An electron in a nanocrystal of tetrahedral symmetry with 34 facets

In nm, the crystal is cut out by x ≤ 4, x + y ≤ 6, x + y + z ≤ 7 and 2x + y + z ≤ 10, with their images under permutations of x, y and z and changes of two signs. Bound the lowest eigenvalue λ of the continuum −∇² with hard walls, and the confinement energy 38.1λ/m meV for an effective mass of m = 0.067 electron masses.

Bounds are rounded outwards (lower ones down, upper ones up). Gaps, percentages and energies in meV come from the printed bounds.

facet | copies | corners | area | distance from (0, 0, 0) | copies×area/distance
x = 4 | 6 | (4, 0, −2), (4, 2, −2), (4, 2, 0), (4, 0, 2), (4, −2, 2), (4, −2, 0) | 12 | 4 | 18
x + y = 6 | 12 | (4, 2, −2), (3, 3, −3), (2, 4, −2), (2, 4, 0), (3, 3, 1), (4, 2, 0) | 6√2 | 3√2 | 24
x + y + z = 7 | 4 | (3, 3, 1), (1, 3, 3), (3, 1, 3) | 2√3 | 7√3/3 | 24/7
2x + y + z = 10 | 12 | (4, 2, 0), (3, 3, 1), (3, 1, 3), (4, 0, 2) | 2√6 | 5√6/3 | 72/5

The volume is 96 + 144 + 56/3 + 80 = 1016/3, and a ball of that volume has a lower level (Faber–Krahn), so λ ≥ 0.5278. A trial state that is constant on scaled copies of the surface gives λ ≤ π²Σ(area/distance)/(3×volume) ≈ π²×59.829/(3×338.67), at most 0.5812.

The section at height z or −z has the area S = 56 − 2z² for 0 ≤ z ≤ 1, 57 − 2z − z² for 1 ≤ z ≤ 2, 65 − 2z − 3z² for 2 ≤ z ≤ 3 and 140 − 48z + 4z² for 3 ≤ z ≤ 4. By Faber–Krahn in the plane it costs at least V = (2.4048255…)²π/S, so the lowest level of −f″ + Vf is a lower bound. With each slab's least V, integrate −f″ + Vf = 0.506f downwards from f(4) = 0:

down to z | largest S | V ≥ | −f′/f
3.75 | 16.25 | 1.11 | 4.05
3.5 | 21.00 | 0.865 | 2.06
3.25 | 26.25 | 0.692 | 1.39
3 | 32.00 | 0.567 | 1.05
2.75 | 36.81 | 0.493 | 0.826
2.5 | 41.25 | 0.440 | 0.671
2.25 | 45.31 | 0.400 | 0.552
2 | 49.00 | 0.370 | 0.455
1.75 | 50.44 | 0.360 | 0.375
1.5 | 51.75 | 0.351 | 0.307
1.25 | 52.94 | 0.343 | 0.247
1 | 54.00 | 0.336 | 0.193
0.75 | 54.88 | 0.331 | 0.142
0.5 | 55.50 | 0.327 | 0.094
0.25 | 55.88 | 0.325 | 0.047
0 | 56.00 | 0.324 | 0.0016

With no node and f still growing at the middle, λ ≥ 0.506. Among states even under x ↔ y and x ↔ −y, Liu's Crouzeix–Raviart bound (13030 faces) puts the first two levels above 0.502 and 0.952. Given the second, Lehmann–Goerisch turns each Ritz upper bound into a lower one, here with polynomials on 80 tetrahedra:

degree | functions | lower | upper | gap/upper | time
2 | 78 | 0.519 | 0.558 | 7.0% | 20 ms
3 | 293 | 0.5392 | 0.5418 | 0.48% | 50 ms
4 | 732 | 0.54037 | 0.54107 | 0.13% | 0.1 s
6 | 2602 | 0.54073 | 0.54086 | 0.024% | 0.7 s

With 0.54073 ≤ λ ≤ 0.54086, the energy is 307.489 to 307.564 meV, of which Faber–Krahn proves 98% and the slices 94%. The lowest level that is odd under x ↔ y lies in [1.0973, 1.1003], by the same method, so it is 316.4 to 318.3 meV higher.